Lattice gas on the Shastry–Sutherland lattice, with a hard core, V₅ and V₆

The infinite Shastry–Sutherland lattice has sites (1,−2), (−2,−1), (2,1), (−1,2), repeated with periods (6,0) and (0,6), with metric R² = x² + y². Each site has an occupation n = 0 or 1, and H = Σ V nᵢnⱼ, counting each pair once, with couplings labelled by symmetry class. No two particles may form a pair of class 1, 2, 3 or 4.

class | R² | example | pairs per site
1 | 8 | (4,−1) to (2,1) | 1/2
2 | 10 | (2,1) to (−1,2) | 2
3 | 20 | (−2,−1) to (2,1) | 1
4 | 32 | (1,−2) to (5,2) | 1/2
5 | 34 | (1,−2) to (−4,1) | 2
6 | 36 | (−4,1) to (2,1) | 2

Bound the least energy per site E₀ at each density θ from 0 to close packing, for (V₅, V₆) = (10, 11) and (8, 3).

With spatial averages θ = ⟨n⟩ and P = ⟨nᵢnⱼ⟩, the energy per site is E = 2V₅P₅ + 2V₆P₆. An inequality that holds in every state of a small cluster can be averaged over all the cluster's symmetry images. That makes it a linear constraint on these moments in any configuration, periodic or not. Below, a, b, c, … are the values on a cluster's sites, in order, and brackets give the classes of their pairs. Coexisting domains of two structures attain the chord between their points (θ, E). Kanamori's method proves a chord to be E₀ by writing E minus the chord as a sum of nonnegative terms.

For (10, 11), E = 20P₅ + 22P₆. A search of periodic cells suggests these structures, with moments (θ, P₅, P₆):
I: the empty lattice; (0, 0, 0); E = 0
II: particles only where 4x + y ≡ 0, 5 mod 15 (20-site cell); (3/20, 0, 0); E = 0
III: particles only where 4x + 3y ≡ 1, 17, 20, 28 mod 30 (20-site cell); (1/5, 1/10, 0); E = 2
IV: particles only where y ≡ 1, 8 mod 12 (8-site cell); (1/4, 1/8, 1/8); E = 21/4

Chord I–II is exact, as E = 20P₅ + 22P₆ ≥ 0.
On the 10-site cluster a (5,−4), b (1,−2), c (7,−2), d (−2,−1), e (4,−1), f (2,1), g (−1,2), k (5,2), l (1,4), m (4,5), add these lines, whose means follow the arrows:
  −(d + m) − 3(b + e + f + g + k + l) → −20θ
  3(eg + el) + 2(dl + gm) → 10P₅
  3(bl + gk) + ak + bc + de + em → 10P₆
  bm + dk − (ad + cm) → 0, in a further class 7, with R² = 58
Over 47 allowed states the least sum is −3, so L₁ = 3 − 20θ + 10P₅ + 10P₆ ≥ 0.
Chord II–III is exact, as E − (40θ − 6) = 2L₁ + 2P₆ ≥ 0.
On the triangle a (4,−1), b (−1,2), c (1,4) [bc excluded; ab, ac in class 5], the integer N = b+c−a has ⟨N⟩ = θ and ⟨N²⟩ = 3θ − 4P₅, so N(N−1) ≥ 0 gives L₂ = θ − 2P₅ ≥ 0.
On a (1,−2), b (4,−1), c (2,1), d (−1,2), e (5,2), f (1,4) [ab, ac, ad, ae, bc, be, cd, ce, cf, df, ef excluded; bd, bf in 5; af, de in 6], N = a+b+c+d+e+f has ⟨N⟩ = 6θ and ⟨N²⟩ = 6θ + 4P₅ + 4P₆, so (N−1)(N−2) ≥ 0 gives L₃ = 1 − 6θ + 2P₅ + 2P₆ ≥ 0.
Chord III–IV is exact, as E − (65θ − 11) = L₂ + 11L₃ ≥ 0.
On (−4,1), (2,1), (1,4) [bc excluded; ac in 5; ab in 6], (b+c−a)(b+c−a−1) ≥ 0 gives L₄ = θ − P₅ − P₆ ≥ 0.
Also 1/4 − θ = (1/4)L₃ + (1/2)L₄, so IV is close-packed.

So at chemical potential μ the ground state has θ = 3/20 for 0 < μ < 40 and θ = 1/5 for 40 < μ < 65. A linear program at fixed θ also bounds E₀, starting from the range that the one-site moment leaves each term alone (Fréchet's inequalities). The table gives its bound at the θ of II, III and IV as larger clusters are admitted, and the worst gap there, relative to |E| = 21/4 of IV.

θ | 3/20 | 1/5 | 1/4 | gap
each term alone (Fréchet) | 0 | 0 | 0 | 100%
plus L on ≤ 3 sites | 0 | 0 | 0 | 100%
plus L on ≤ 6 sites | 0 | 2 | 21/4 | 0
plus L on ≤ 10 sites | 0 | 2 | 21/4 | 0

For (8, 3), E = 16P₅ + 6P₆. The candidates are:
I: θ = 0, E = 0
II: θ = 3/20, E = 0
V: particles only where y ≡ 1, 8 mod 15 (20-site cell); (1/5, 0, 1/10); E = 3/5
VI: particles only where x + y ≡ 2 mod 3 (4-site cell); (1/4, 0, 1/4); E = 3/2

Chord I–II is exact, as E = 16P₅ + 6P₆ ≥ 0.
Chord II–V is exact, as E − (12θ − 9/5) = (3/5)L₁ + 10P₅ ≥ 0.
Chord V–VI is exact, as E − (18θ − 3) = 3L₃ + 10P₅ ≥ 0.
So θ = 3/20 for 0 < μ < 12 and θ = 1/5 for 12 < μ < 18. At θ = 1/4 the linear program's bound, with Fréchet's inequalities always kept, drops from 3/2 to 6/5 without L₃. No other single L matters there.

The searches whose results were kept took 0.1 s, with candidate clusters and inequalities already listed.